Two-dimensional He in a trap, odd under reflection: a lower bound from the local energy, built term by term

Electrons 1 and 2 move in the xy plane around a fixed nucleus of charge 2. Their distances from it are a and b, and from each other u, and ∇ acts on the coordinates of both. A harmonic trap of frequency 2 pulls both towards the nucleus. E is the lowest level with orbital angular momentum 0 whose spatial wave function is odd under y → −y. In atomic units
  H = −∇²/2 + V, with V = −2/a − 2/b + 1/u + 2a² + 2b².
A large variational calculation gives E ≈ 3.41076 (computed). The task is to prove a lower bound without a basis set.

The configurations are |a − b| ≤ u ≤ a + b. The cosines of the triangle's angles at 1, 2 and the nucleus are c₁ = (a² + u² − b²)/(2au), c₂ = (b² + u² − a²)/(2bu) and c = (a² + b² − u²)/(2ab). The Cartesian coordinates x₁, y₁, x₂, y₂ are measured from the nucleus. The lowest state is unique and has no nodes beyond those that its symmetry forces, so it is χ times a function of a, b and u that is symmetric in a and b, where χ = x₁y₂ − y₁x₂. As ∇²χ = 0, ∇²(χf) = χΔf, where Δf = ∇²f + 2∇χ·∇f/χ. Then
  |∇a|² = 1, |∇b|² = 1, |∇u|² = 2, ∇a·∇b = 0, ∇a·∇u = c₁, ∇b·∇u = c₂, Δa = 3/a, Δb = 3/b, Δu = 6/u.

The local energy of φ = χ exp(−S) is
  W = Hφ/φ = V + ΔS/2 − |∇S|²/2.
For any state ψ of this form, integration by parts gives ⟨ψ|H − W|ψ⟩ = ∫|∇ψ − ψ∇φ/φ|²/2 ≥ 0, so E ≥ inf W (Barta's inequality). Here S must be finite inside the region. It may have cusps, but no kink across a surface, which would add a delta function to W. W is concave in the coefficients of S, so optimizing them is a convex problem with one constraint for each configuration, and only a few constraints are active. Adding a multiple of f to S changes W at the rate Δf/2 − ∇S·∇f. It can raise the best bound by at most its coefficient times the sum of these rates, weighted by the active constraints' Lagrange multipliers. Limits are for ε → 0⁺. Where W diverges, the constraint is that its leading coefficient is not negative, and the rates are those of that coefficient. The rates use the printed coefficients. Multipliers and optimized values are only computed. The multipliers add up to 1, apart from those where W diverges, and negligible ones are left out. “Proved” means that W ≥ the bound, with its denominators cleared, was verified rigorously for all configurations by Bernstein subdivision. Proved bounds are rounded down, and the gaps and their percentages come from the bounds and E as printed.

Start with S = α(a + b) + βu + γ(a² + b²), for which
  W = (3α − 4)/(2a) + (3α − 4)/(2b) + (3β + 1)/u + 8γ − β² + 2a² + 2b² − (α + 2γa)²/2 − (α + 2γb)²/2 − βc₁(α + 2γa) − βc₂(α + 2γb).
With γ = 0.66, β = −0.16 and α = 1.34, E ≥ 3.08 is proved, which leaves a gap of 0.33 to the computed E.
At the optimum, the active constraints are:
  (1) a = 0.85, b = 0.85, u = 1.07 (78° apart as seen from the nucleus): multiplier 1
  (2) a = 1 + ε, b = ε, u = 1 (electron 2 at the nucleus, in line on the same side of the nucleus): εW → 3α/2 − 2, multiplier 0.79
Constraint (1) lies on a = b, where
  W = −β²(4b² − u²)/(4b²) + (3α − 4)/b + (3β + 1)/u + 8γ + 4b² − (α + 0.5βu/b + 2γb)².

Each new term comes from a scan of simple ones, with constants sized from the variational wave function. Every candidate in turn is added, with all the coefficients roughly optimized, and one is picked by how much of the gap it closes, with a penalty for a long Δf. The other candidates shown are sampled afterwards, favouring those that gain, but leaving out any that beat it or nearly tie. Pairs of the candidates shown are tried too, though some may be skipped. A pair is kept only if it looks clearly better than those tried that include the term picked and have no tiny coefficient. The search also tries dropping a term that it added earlier, or changing any constant in it. These tries are reported only when they are adopted.

Round 1. About 120 candidates are tried for a term δf, including these:
  f = (b − u)/(1 + a) + (a − u)/(1 + b), Δf = 3/(b(1 + a)) − 6/(u(1 + a)) − 3(b − u)/(a(1 + a)²) + 2c₁/(1 + a)² + 2(b − u)/(1 + a)³ + 3/(a(1 + b)) − 6/(u(1 + b)) − 3(a − u)/(b(1 + b)²) + 2c₂/(1 + b)² + 2(a − u)/(1 + b)³.
  f = a²/(3 + a + b + u) + b²/(3 + a + b + u).
  f = abu/(10 + a + b + u)².
  f = ln(1 + a²) + ln(1 + b²), Δf = 8/(1 + a²) − 4a²/(1 + a²)² + 8/(1 + b²) − 4b²/(1 + b²)².
  f = ab/(a + b + u), Δf = 3a/(b(a + b + u)) + 3b/(a(a + b + u)) − a(5 + 2c₂)/(a + b + u)² − 6ab/(u(a + b + u)²) − b(5 + 2c₁)/(a + b + u)² + 4ab(2 + c₁ + c₂)/(a + b + u)³.
With all the coefficients optimized again:
  f | rates at (1), (2) | weighted sum | best δ | bound
  (b − u)/(1 + a) + (a − u)/(1 + b) | −0.45, 0.75 | 0.14 | no gain (meaning under about 1% of what is left to gain)
  a²/(3 + a + b + u) + b²/(3 + a + b + u) | −0.072, −0.06 | −0.12 | −1.7 | 3.21
  abu/(10 + a + b + u)² | −0.0037, 0.010 | 0.0042 | no gain
  ln(1 + a²) + ln(1 + b²) | −0.99, 0 | −0.99 | −0.22 | 3.26
  ab/(a + b + u) | −0.40, 0.75 | 0.19 | 0.27 | 3.15
Keep ln(1 + a²) + ln(1 + b²), so that S = α(a + b) + βu + γ(a² + b²) + δ(ln(1 + a²) + ln(1 + b²)).
With δ = −0.2, γ = 0.77, β = −0.13 and α = 1.35, E ≥ 3.255 is proved, which leaves a gap of 0.16.
At the optimum, the active constraints are:
  (1) a = 0.79, b = 0.76, u = 1.3 (114° apart as seen from the nucleus): multiplier 0.56
  (2) a = 1.33, b = 0.33, u = 1 (in line on the same side of the nucleus): multiplier 0.44
Constraint (2) lies on a = b + ℓ, u = ℓ for some ℓ, where
  W = (3α − 4)/(2b) + (3β + 1)/ℓ + 2(b + ℓ)² + 8γ + 2b² + 4δ/(1 + b²) − 2δb²/(1 + b²)² + 4δ/(1 + b² + 2bℓ + ℓ²) − 2δ(b + ℓ)²/(1 + b² + 2bℓ + ℓ²)² + (3α − 4)/(2(b + ℓ)) − (α + β + 2γ(b + ℓ) + 2δ(b + ℓ)/(1 + b² + 2bℓ + ℓ²))²/2 − (α − β + 2γb + 2δb/(1 + b²))²/2.

Round 2. About 110 candidates are tried for a term ηf, including these:
  f = b²/(a + u) + a²/(b + u), Δf = 8/(a + u) − 3b²/(a(a + u)²) − 6b²/(u(a + u)²) − 4bc₂/(a + u)² + 2b²(3 + 2c₁)/(a + u)³ + 8/(b + u) − 3a²/(b(b + u)²) − 6a²/(u(b + u)²) − 4ac₁/(b + u)² + 2a²(3 + 2c₂)/(b + u)³.
  f = (a − b)²/(0.5 + u), Δf = 6(a − b)/(a(0.5 + u)) − 6(a − b)/(b(0.5 + u)) + 4/(0.5 + u) − 6(a − b)²/(u(0.5 + u)²) + 4(a − b)(c₂ − c₁)/(0.5 + u)² + 4(a − b)²/(0.5 + u)³.
  f = ab/(a + b + u).
  f = u²/(a + b), Δf = 16/(a + b) − 3u²/(a(a + b)²) − 3u²/(b(a + b)²) − 4u(c₁ + c₂)/(a + b)² + 4u²/(a + b)³.
  f = u²/(3 + u), Δf = 16/(3 + u) − 14u/(3 + u)² + 4u²/(3 + u)³.
With all the coefficients optimized again:
  f | rates at (1), (2) | weighted sum | best η | bound
  b²/(a + u) + a²/(b + u) | 1.0, −7.0 | −2.5 | −0.053 | 3.320
  (a − b)²/(0.5 + u) | 1.1, −6.8 | −2.4 | −0.037 | 3.308
  ab/(a + b + u) | −0.18, 0.94 | 0.31 | 0.23 | 3.323
  u²/(a + b) | −1.5, 3.5 | 0.7 | 0.020 | 3.269
  u²/(3 + u) | −0.48, 1.1 | 0.22 | 0.31 | 3.286
Some of their pairs, including the one that looked best, as ηf + ζg:
  f | g | best η, ζ | bound
  (a − b)²/(0.5 + u) | u²/(3 + u) | −0.035, 0.25 | 3.371
  ab/(a + b + u) | u²/(a + b) | 0.26, −0.014 | 3.326
  ab/(a + b + u) | u²/(3 + u) | 0.25, 0.19 | 3.351
  b²/(a + u) + a²/(b + u) | (a − b)²/(0.5 + u) | −0.046, −0.0054 | 3.320
Keep (a − b)²/(0.5 + u) and u²/(3 + u), so that S = α(a + b) + βu + γ(a² + b²) + δ(ln(1 + a²) + ln(1 + b²)) + η(a − b)²/(0.5 + u) + ζu²/(3 + u).
With ζ = 0.25, η = −0.035, δ = −0.27, γ = 0.82, β = −0.273 and α = 1.334, E ≥ 3.37 is proved, which leaves a gap of 0.041.
At the optimum, the active constraints are:
  (1) a = 0.6, b = 0.6, u = 0.87 (93° apart as seen from the nucleus): multiplier 0.48
  (2) a = 1.21, b = 0.48, u = 0.92 (43° apart as seen from the nucleus): multiplier 0.33
  (3) a = 1.25, b = 1.25, u = 2.5 (in line on opposite sides of the nucleus): multiplier 0.19
  (4) a = ε + ε², b = ε², u = ε (both at the nucleus, in line on the same side of the nucleus): ε²W → 3α/2 − 2, multiplier 0.21
Constraint (3) lies on a = 0.5u, b = 0.5u, where
  W = (6α + 3β − 7)/u + 8γ + u² + 8δ/(1 + 0.25u²) − δu²/(1 + 0.25u²)² + 2η/(0.5 + u) + 8ζ/(3 + u) − 7ζu/(3 + u)² + 2ζu²/(3 + u)³ − (α + β + γu + δu/(1 + 0.25u²) + 2ζu/(3 + u) − ζu²/(3 + u)²)².

Round 3. About 100 candidates are tried for a term κf, including these:
  f = au + bu, Δf = 6a/u + 3u/a + 6b/u + 3u/b + 2c₁ + 2c₂.
  f = ln(0.3 + a²) + ln(0.3 + b²), Δf = 8/(0.3 + a²) − 4a²/(0.3 + a²)² + 8/(0.3 + b²) − 4b²/(0.3 + b²)².
  f = ln(0.5 + a + b), Δf = 3/(a(0.5 + a + b)) + 3/(b(0.5 + a + b)) − 2/(0.5 + a + b)².
  f = (a − u)²/(2 + a + u)² + (b − u)²/(2 + b + u)².
  f = (a − b)²/(5 + a + b)², Δf = 6(a − b)/(a(5 + a + b)²) − 6(a − b)/(b(5 + a + b)²) + 4/(5 + a + b)² − 6(a − b)²/(a(5 + a + b)³) − 6(a − b)²/(b(5 + a + b)³) + 12(a − b)²/(5 + a + b)⁴.
  f = ab/(2 + a + b)², Δf = 3a/(b(2 + a + b)²) + 3b/(a(2 + a + b)²) − 10a/(2 + a + b)³ − 10b/(2 + a + b)³ + 12ab/(2 + a + b)⁴.
  f = (a − b)²/(2 + a + b)², Δf = 6(a − b)/(a(2 + a + b)²) − 6(a − b)/(b(2 + a + b)²) + 4/(2 + a + b)² − 6(a − b)²/(a(2 + a + b)³) − 6(a − b)²/(b(2 + a + b)³) + 12(a − b)²/(2 + a + b)⁴.
With all the coefficients optimized again:
  f | rates at (1), (2), (3), (4) | weighted sum | best κ | bound
  au + bu | 3.3, 2.7, −19, 0 | −1.1 | no gain
  ln(0.3 + a²) + ln(0.3 + b²) | 1.7, −0.35, −5.6, 0 | −0.36 | −0.020 | 3.375
  ln(0.5 + a + b) | 0.30, −0.45, −1.3, 3 | 0.38 | 0.043 | 3.386
  (a − u)²/(2 + a + u)² + (b − u)²/(2 + b + u)² | 0.23, 0.29, −0.19, 0 | 0.17 | 0.058 | 3.381
  (a − b)²/(5 + a + b)² | 0.052, −0.041, 0.036, 0 | 0.018 | 0.58 | 3.379
  ab/(2 + a + b)² | −0.013, 0.0046, −0.13, 0 | −0.029 | −0.57 | 3.385
  (a − b)²/(2 + a + b)² | 0.20, −0.12, 0.099, 0 | 0.075 | 0.23 | 3.382
Keep ln(0.5 + a + b), so that S = α(a + b) + βu + γ(a² + b²) + δ(ln(1 + a²) + ln(1 + b²)) + η(a − b)²/(0.5 + u) + ζu²/(3 + u) + κ ln(0.5 + a + b).
With κ = 0.043, ζ = 0.245, η = −0.043, δ = −0.22, γ = 0.828, β = −0.271 and α = 1.2477, E ≥ 3.385 is proved, which leaves a gap of 0.026.
At the optimum, the active constraints are:
  (1) a = 0.56, b = 0.56, u = 0.78 (88° apart as seen from the nucleus): multiplier 0.408
  (2) a = 1.19, b = 1.19, u = 2.01 (115° apart as seen from the nucleus): multiplier 0.31
  (3) a = 1.06, b = 0.42, u = 0.88 (54° apart as seen from the nucleus): multiplier 0.28
  (4) a = 1.2, b = 1.2, u = 2.2 (133° apart as seen from the nucleus): multiplier 0.002
  (5) a = 2 + ε, b = ε, u = 2 (electron 2 at the nucleus, in line on the same side of the nucleus): εW → 1.5α − 2.4η + 0.6κ − 2, multiplier 0.087
  (6) a = 0.5 + ε, b = ε, u = 0.5 (electron 2 at the nucleus, in line on the same side of the nucleus): εW → 3α/2 − 3η/2 + 3κ/2 − 2, multiplier 0.063

Round 4. About 100 candidates are tried for a term νf, including these:
  f = (a − u)²/(2 + a + u)² + (b − u)²/(2 + b + u)².
  f = ln(0.5 + (a − b)²), Δf = 6(a − b)/(a(0.5 + (a − b)²)) − 6(a − b)/(b(0.5 + (a − b)²)) + 4/(0.5 + (a − b)²) − 8(a − b)²/(0.5 + (a − b)²)².
  f = ln(2 + u²), Δf = 16/(2 + u²) − 8u²/(2 + u²)².
  f = ab/(a + b + u).
  f = ln(1 + a² + u²) + ln(1 + b² + u²), Δf = 24/(1 + a² + u²) − 4a²/(1 + a² + u²)² − 8u²/(1 + a² + u²)² − 8auc₁/(1 + a² + u²)² + 24/(1 + b² + u²) − 4b²/(1 + b² + u²)² − 8u²/(1 + b² + u²)² − 8buc₂/(1 + b² + u²)².
With all the coefficients optimized again:
  f | rates at (1), (2), (3), (4), (5), (6) | weighted sum | best ν | bound
  (a − u)²/(2 + a + u)² + (b − u)²/(2 + b + u)² | 0.29, −0.036, 0.26, −0.11, −0.56, −0.29 | 0.11 | 0.054 | 3.3907
  ln(0.5 + (a − b)²) | 4, 4, −3.8, 4, −1.3, −2 | 1.6 | 0.0038 | 3.3878
  ln(2 + u²) | 1.25, −2.36, 1.34, −2.68, 0, 0 | 0.15 | 0.040 | 3.3898
  ab/(a + b + u) | −0.0093, −0.51, 0.27, −0.48, 0.75, 0.75 | 0.025 | 0.078 | 3.3870
  ln(1 + a² + u²) + ln(1 + b² + u²) | 4.0, −5.8, 3.0, −6.3, 0, 0 | 0.66 | 0.013 | 3.3944
Keep ln(1 + a² + u²) + ln(1 + b² + u²), so that S = α(a + b) + βu + γ(a² + b²) + δ(ln(1 + a²) + ln(1 + b²)) + η(a − b)²/(0.5 + u) + ζu²/(3 + u) + κ ln(0.5 + a + b) + ν(ln(1 + a² + u²) + ln(1 + b² + u²)).
With ν = 0.013, κ = 0.05, ζ = 0.277, η = −0.046, δ = −0.235, γ = 0.834, β = −0.308 and α = 1.242, E ≥ 3.3933 is proved, which leaves a gap of 0.017.
The search went further, but those steps are left out, as each gained little or was not proved.

In all, S = 1.242(a + b) − 0.308u + 0.834(a² + b²) − 0.235(ln(1 + a²) + ln(1 + b²)) − 0.046(a − b)²/(0.5 + u) + 0.277u²/(3 + u) + 0.05 ln(0.5 + a + b) + 0.013(ln(1 + a² + u²) + ln(1 + b² + u²))
gives E ≥ 3.3933. The gap is 5.3% of the first one. Optimized, all the terms give 3.3944, and leaving out one that was added earlier would give:
  without ln(1 + a²) + ln(1 + b²): 3.225
  without (a − b)²/(0.5 + u): 3.301
  without u²/(3 + u): 3.329
  without ln(0.5 + a + b): 3.379